Partition function of an Ising spin glass on a 2×4 grid with both diagonals

Spins σ = ±1 on sites a to h have H = −ΣJσσ′ over 16 bonds.
J = 1: bf, ef
J = −1: ae, af, bc, bg, cf, ch, gh
J = 3: be, cd, dg
J = −3: ab, cg, dh, fg
Bound ln Z at kT = 4.

Bounds are rounded outwards (lower ones down, upper ones up), and the gaps between them come from the printed numbers.

As a trial state, keep only the tree ab, be, bf, cd, dg, dh, fg. Correlations multiply along it, with t₁ = tanh(1/4) = 0.2449 and t₃ = tanh(3/4) = 0.6351, so the other bonds' J⟨σσ⟩ are: ae via b, t₃²; af via b, t₁t₃; bc via fgd, t₁t₃³; bg via f, t₁t₃; cf via dg, t₃³; cg via d, −3t₃²; ch via d, t₃²; ef via b, t₁t₃; gh via d, t₃². Gibbs–Bogoliubov adds (3t₁t₃ + t₃³ + t₁t₃³)/T to 8 ln 2 + 6 ln cosh(3/4) + ln cosh(1/4), so ln Z ≥ 7.322. Retuning the tree's correlations gives 7.566, with bf moving most, to 0.73.

If a random tree contains each bond with probability ρ, then H is the mean of tree models with couplings J/ρ, and convexity bounds ln Z from above. With the three trees
ab, bc, be, cd, dh, ef, gh
ab, ae, bg, cf, ch, dg, fg
af, be, bf, cg, dg, dh, fg
equally likely, ln Z ≤ 8 ln 2 + (10/3) ln cosh(9/8) + 3 ln cosh(3/4) + (2/3) ln cosh(9/4) ≤ 9.139. Weighting all spanning trees by Π|J| makes ρ = |J| times the effective resistance: it runs from 38/145 on bf to 391/580 on ab. The unrounded values give 9.059.

Any n sites can hold Σρ ≤ n − 1, and within that limit the best ρ evens out |J|/ρ. Taking the densest part each time, and then contracting it, gives the bonds among c, d, g, h, with Σ|J| = 14 for three tree bonds; then the rest, with Σ|J| = 16 for four tree bonds. So ln Z ≤ 8 ln 2 + 3 ln cosh(7/6) + 4 ln cosh(1) ≤ 8.979, whatever the signs.

Splitting Z by the relative signs of some spins merges them into one, which feels the sum of their fields. Each line bounds one branch's ln Z with its own best ρ, after any constant ΣJσσ′/T among the merged spins.
c = g: field −2b + 6d − 4f − 2h; −3/4 + 7 ln 2 + ln cosh(3/2) + ln cosh(5/4) + 4 ln cosh(1) ≤ 7.329
c = −g: field 2f; 3/4 + 7 ln 2 + 2 ln cosh(7/8) + 2 ln cosh(3/4) + ln cosh(1/2) ≤ 6.923
c = g = f: field −a − b + 6d + e − 2h; −7/4 + 6 ln 2 + ln cosh(3/2) + ln cosh(5/4) + 2 ln cosh(7/8) + ln cosh(3/4) ≤ 4.843
c = g = −f: field a − 3b + 6d − e − 2h; 1/4 + 6 ln 2 + ln cosh(3/2) + ln cosh(5/4) + 3 ln cosh(1) ≤ 7.202
c = −g = f: field −a + b + e; 5/4 + 6 ln 2 + 2 ln cosh(7/8) + 2 ln cosh(3/4) ≤ 6.610
c = −g = −f: field a − b − e; 1/4 + 6 ln 2 + 2 ln cosh(7/8) + 2 ln cosh(3/4) ≤ 5.610
c = g = f = a: field −4b + 6d − 2h; −2 + 5 ln 2 + ln cosh(3/2) + ln cosh(5/4) + ln cosh(1) + ln cosh(3/4) ≤ 3.6490
c = g = f = −a: field 2b + 6d + 2e − 2h; −3/2 + 5 ln 2 + ln cosh(3/2) + ln cosh(5/4) + 2 ln cosh(7/8) ≤ 4.1411
c = g = −f = a: field −6b + 6d − 2e − 2h; 1/2 + 5 ln 2 + 2 ln cosh(3/2) + 2 ln cosh(5/4) ≤ 6.9482
c = g = −f = −a: field 6d − 2h; 5 ln 2 + ln cosh(3/2) + ln cosh(5/4) + ln cosh(3/4) ≤ 5.2152
c = −g = f = a: field −2b; 1 + 5 ln 2 + 2 ln cosh(3/4) + ln cosh(1/2) ≤ 5.1024
c = −g = f = −a: field 4b + 2e; 3/2 + 5 ln 2 + 2 ln cosh(9/8) + ln cosh(3/4) ≤ 6.2882
c = −g = −f = a: field −4b − 2e; 1/2 + 5 ln 2 + 2 ln cosh(9/8) + ln cosh(3/4) ≤ 5.2882
c = −g = −f = −a: field 2b; 5 ln 2 + 2 ln cosh(3/4) + ln cosh(1/2) ≤ 4.1024
The table sums Z over these branches and those of further splits, giving each its own retuned tree for the lower bound. The spins are picked greedily for the upper bound, in an untimed search. Gaps are relative to ln Z − 8 ln 2, which by enumeration is 2.150.
spins merged | ln Z ≥ | ln Z ≤ | gap | time
cg | 7.660 | 7.840 | 8.4% | 0.06 s
cgf | 7.670 | 7.818 | 6.9% | 0.1 s
cgfa | 7.683 | 7.736 | 2.5% | 0.1 s
cgfab | 7.691 | 7.708 | 0.79% | 0.2 s

Of twelve rings of 3 bonds, bcg, cdg, cfg and cgh are frustrated; of 17 rings of 4 bonds, bcgf, bfcg, cdhg and cgdh are frustrated. Enumeration gives the levels −24 (×2), −18 (×4), −14 (×12), −12 (×10), … and ln Z = 7.695. Bethe's choice ρ = 1 gives 7.631, which the bounds already show to be too low. At other temperatures, without branching, ln Z is bounded as follows.
T | tree ≥ | exact | reweighted ≤
16 | 5.65 | 5.68 | 5.80
8 | 6.01 | 6.10 | 6.51
2 | 12.81 | 12.84 | 15.80
1 | 24.69 | 24.70 | 30.70